Free energy of the spin-½ Heisenberg antiferromagnet on the dual bow-tie lattice with two types of bond at T = 8

The infinite dual bow-tie lattice has sites A, B and C in each cell (x,y). With a bare letter meaning cell 0, the bonds of type 1 are the translates of A–B, A–C(0,−1) and B–C; those of type 2 are the translates of A–B(1,0) and B–C(−1,0). Each site has Pauli matrices σ = (X, Y, Z), and H is the sum of σᵢ·σⱼ over bonds of type 1 and 2 σᵢ·σⱼ over bonds of type 2. Bound f = −T ln tr e^(−H/T) per site.

Bounds are rounded outwards (lower ones down, upper ones up). Gaps and their scale Δ come from the printed numbers, and Δ is rounded up.

Cover the lattice with copies of a tile of N sites. The product of their Gibbs states gives Nf ≤ −T ln tr e^(−H_tile/T) + ⟨cut bonds⟩ (Gibbs–Bogoliubov). For a lower bound, put bonds related by H's symmetries in one class, and divide each coupling in the tile by the share of its class that the tiles keep. H is then the mean of that tiling's symmetric images, and as f is concave in H, Nf is at least the scaled tile's free energy.

The tile 1 = A, 2 = C, 3 = B(1,0) has these levels.
total spin 1/2: −8, 0
total spin 3/2: 4
The trace is 2e^(1) + 2 + 4e^(−1/2) ≈ 9.8627, and the cut bonds average zero, so f ≤ −6.1033. It lacks a class of bond, and so gives no lower bound.

The tile 1 = A(−1,0), 2 = C(−1,0), 3 = A, 4 = B, 5 = C, 6 = B(1,0), repeated by (2,0) and (0,1), has these levels.
total spin 0: −5 − √97, −12, −8, 0, −5 + √97
total spin 1: the characteristic polynomial has the factor E³ + 14E² − 72E − 320, and the levels are −17.114, −8, −3 − √17, −6, −3.039, 0, −3 + √17, 4, 6.153
total spin 2: −6, −2, 4, 6, 8
total spin 3: 10
With them unrounded, the trace is 3e^(2.14) + e^(1.86) + e^(3/2) + 4e^(1) + 3e^(0.89) + … ≈ 101.89, so f ≤ −6.1651.

These are the bounds from the tiles found to keep the most squared coupling, with times that leave out that search.
N | bonds kept | f ≥ | f ≤ | time
3 | 2 of 5 | – | −6.1033 | 0.01 s
6 | 6 of 10 | – | −6.1651 | 0.01 s
9 | 10 of 15 | – | −6.1857 | 0.04 s
12 | 14 of 20 | −6.4861 | −6.1954 | 3 s

Now order the sites by y, then x, then letter. Give each a shield, a few earlier sites, and let h be its bonds to earlier sites. By strong subadditivity, f is at least the mean over sites of ⟨h⟩ − T[S(site and shield) − S(shield)]. Each term alone is at least −T ln λmax(R), where R is e^(−h/T) traced over the site.
A has the earlier neighbour C(0,−1), and R = 2.051. Its shield then grows by C(−1,0), A(−1,0), C(1,−1), C(2,−1), C(3,−1).
B has the earlier neighbours A, C(−1,0), A(−1,0), and R has eigenvalues 2.051 (×2), 2.371 (×2), 2.834 (×4). Its shield then grows by C(1,−1), C(2,−1), C(−2,0).
C has the earlier neighbour B, and R = 2.051. Its shield then grows by A, C(1,−1), C(−1,0), C(2,−1), C(−2,0).
So −(8/3) ln(2.051 × 2.834 × 2.051) gives f ≥ −6.61. The Markov entropy decomposition instead minimizes that mean over density matrices that agree wherever their images under H's symmetries overlap, with shields grown to k sites. Its gap to the best tiling's f ≤ −6.1954 is given relative to Δ = 0.758, the most that the best lower bound lets f lie below −T ln 2.
k | unknown averages | f ≥ | gap/Δ | time
1 | 10 | −6.5482 | 47% | 0.2 s
2 | 11 | −6.3631 | 22% | 0.1 s
3 | 21 | −6.3103 | 15% | 0.1 s
4 | 63 | −6.3030 | 14% | 0.3 s
5 | 244 | −6.3030 | 14% | 1 s
6 | 964 | −6.3026 | 14% | 9 s

These are some uncertified averages in the density matrices that attain those bounds, with a dash where none of them holds the sites.
average | k = 1 | k = 2 | k = 6
⟨XX⟩ on A, B | −0.215 | −0.188 | −0.135
⟨XX⟩ on A, C(0,−1) | −0.140 | −0.140 | −0.140
⟨XX⟩ on A, B(1,0) | −0.356 | −0.290 | −0.284
⟨ZZ⟩ on A, C(−1,0) | 0.282 | 0.048 | 0.032
⟨ZZ⟩ on C(0,−1), C(−1,0) | – | −0.236 | −0.004
⟨ZZ⟩ on A, A(−1,0) | 0.282 | 0.301 | 0.032
⟨ZZ⟩ on C(−1,0), A(−1,0) | 0.333 | 0.084 | 0.074

For comparison, the high-temperature series −T ln 2 − (11/2)T⁻¹ − (19/3)T⁻² + (191/12)T⁻³ is no bound. It is set beside the bounds on f here.
T | k = 5 ≥ | tiles ≤ | series
32 | −22.359 | −22.334 | −22.358
16 | −11.457 | −11.406 | −11.455
8 | −6.303 | −6.195 | −6.301
4 | −4.263 | −4.024 | −4.295
2 | −3.799 | −3.343 | −3.730